Borromean windows of AAAAB and its parts, in Gaussian wells

Particles move in the three-dimensional continuum at zero total momentum, with H = Σkᵢpᵢ² + gΣxᵢⱼ v(rᵢⱼ), p = −i∇ and v(r) = −exp(−r²). Here k = ħ²/2m is 1 for A and 1/3 for B, and x is 1.5 for AA and 1 for AB. Like particles are bosons. For AAA, AAB, AAAA, AAAB and AAAAB, numbered as written, bound the critical g above which H has negative spectrum. Which can be bound while none of their parts is?

Bounds are rounded outwards (lower ones down, upper ones up), which can only narrow a proved window. The table's ratios come from the printed bounds, and are also rounded outwards.

Counting nodes at zero energy shows that p² + gv first binds at g₀ ∈ [2.684, 2.6841]. So a pair binds at g₀(kᵢ + kⱼ)/x, which is in [3.578, 3.579] for AA and [3.578, 3.579] for AB.
If the kinetic energy T is at least Σaᵢⱼpᵢⱼ², with each pᵢⱼ conjugate to rᵢⱼ, then H ≥ 0 for g ≤ g₀ min(a/x). The naive shares (kᵢ + kⱼ)/(number of bodies − 1) drop each pair's overall motion, and Hall and Post's (kᵢ + kⱼ)(mᵢ + mⱼ)/Σm do not. Better still, take a simplex with squared edges Dᵢⱼ, put (Dⱼₗ − Dᵢₗ)/2Dᵢⱼ of each spectator's pₗ into pᵢⱼ, match T whenever pᵢ = −pⱼ and the rest vanish, and tune D until a is nearly proportional to x. Shares and their equations are exact rationals, used unrounded, and decimals of a/x are rounded down. In the other direction, a trial state has negative energy above g = ⟨T⟩/⟨−Σxv⟩.

AAA. For AA, the naive a/x = 2/3 gives 1.789, and Hall and Post's 8/9 gives 2.385. A Gaussian with ⟨r²⟩ ≈ 3.00 has ⟨T⟩ ≤ 3.001 and ⟨Σxv⟩ ≤ −0.8660, so its energy is negative from g = 3.466.

AAB. For AA and AB, the naive a/x = (2/3, 2/3) gives 1.789, and Hall and Post's (8/15, 16/15) gives only 1.431. Edges D₁₂ = 36 and D₁₃ = 29 give p₁₂ = (p₁ − p₂)/2 and p₁₃ = (p₁ − p₃)/2 − (7/58)p₂. Matching needs
a₁₂ + (648/841) a₁₃ = 2
(1/4) a₁₂ + (962/841) a₁₃ = 4/3
so T = (53/40) p₁₂² + (841/960) (p₁₃² + p₂₃²). Now a/x ≥ (0.8833, 0.8760), and nothing binds up to 2.351. A Gaussian with ⟨r²⟩ ≈ (3.38, 2.79) has ⟨T⟩ ≤ 2.294 and ⟨Σxv⟩ ≤ −0.6685, so its energy is negative from g = 3.432.

AAAA. For AA, the naive a/x = 4/9 gives 1.192, and Hall and Post's 2/3 gives 1.789. A Gaussian with ⟨r²⟩ ≈ 3.00 has ⟨T⟩ ≤ 4.501 and ⟨Σxv⟩ ≤ −1.732, so its energy is negative from g = 2.599.

AAAB. For AA and AB, the naive a/x = (4/9, 4/9) gives 1.192, and Hall and Post's (4/9, 8/9) gives 1.192. Edges D₁₂ = 34 and D₁₄ = 27 give p₁₂ = (p₁ − p₂)/2 and p₁₄ = (p₁ − p₄)/2 − (7/54)(p₂ + p₃). Matching needs
(3/2) a₁₂ + 0.7929 a₁₄ ≈ 2
(1/2) a₁₂ + 1.2743 a₁₄ ≈ 1.333
so T ≈ 0.9845 (p₁₂² + p₁₃² + p₂₃²) + 0.6600 (p₁₄² + p₂₄² + p₃₄²). Now a/x ≥ (0.6563, 0.6600), and nothing binds up to 1.761. A Gaussian with ⟨r²⟩ ≈ (3.29, 2.69) has ⟨T⟩ ≤ 3.678 and ⟨Σxv⟩ ≤ −1.431, so its energy is negative from g = 2.571.

AAAAB. For AA and AB, the naive a/x = (1/3, 1/3) gives 0.894, and Hall and Post's (8/21, 16/21) gives 1.022. Edges D₁₂ = 24 and D₁₅ = 19 give p₁₂ = (p₁ − p₂)/2 and p₁₅ = (p₁ − p₅)/2 − (5/38)(p₂ + p₃ + p₄). Matching needs
2 a₁₂ + 0.7978 a₁₅ ≈ 2
(3/4) a₁₂ + 1.4072 a₁₅ ≈ 1.333
so T ≈ 0.79 (p₁₂² + p₁₃² + p₁₄² + p₂₃² + p₂₄² + p₃₄²) + 0.5265 (p₁₅² + p₂₅² + p₃₅² + p₄₅²). Now a/x ≥ (0.5266, 0.5264), and nothing binds up to 1.412. A Gaussian with ⟨r²⟩ ≈ (3.23, 2.63) has ⟨T⟩ ≤ 5.104 and ⟨Σxv⟩ ≤ −2.482, so its energy is negative from g = 2.057.

Sums of correlated Gaussians (their number and time in brackets) give upper bounds. The last column is the critical g relative to the g at which one of the cluster's pairs first binds, so it is at most 1.
cluster | critical g ≥ | ≤, small basis | ≤, large basis | ratio
AAA | 2.385 | 2.844 (8, 0.2 s) | 2.841 (32, 1.8 s) | [0.666, 0.795]
AAB | 2.351 | 2.826 (8, 0.1 s) | 2.813 (32, 0.7 s) | [0.656, 0.787]
AAAA | 1.789 | 2.261 (6, 0.5 s) | 2.259 (28, 12 s) | [0.499, 0.632]
AAAB | 1.761 | 2.243 (6, 0.2 s) | 2.231 (28, 4.4 s) | [0.492, 0.624]
AAAAB | 1.412 | 1.843 (6, 1.1 s) | 1.836 (28, 36 s) | [0.394, 0.514]
AAA is bound with no bound part for 2.841 < g ≤ 3.578. AAB is bound with no bound part for 2.813 < g ≤ 3.578. AAAA is bound with no bound part for 2.259 < g ≤ 2.385. AAAB is bound with no bound part for 2.231 < g ≤ 2.351. AAAAB has negative spectrum before any pair does, but AAAB is only excluded up to 1.761, so which of them binds first is undecided.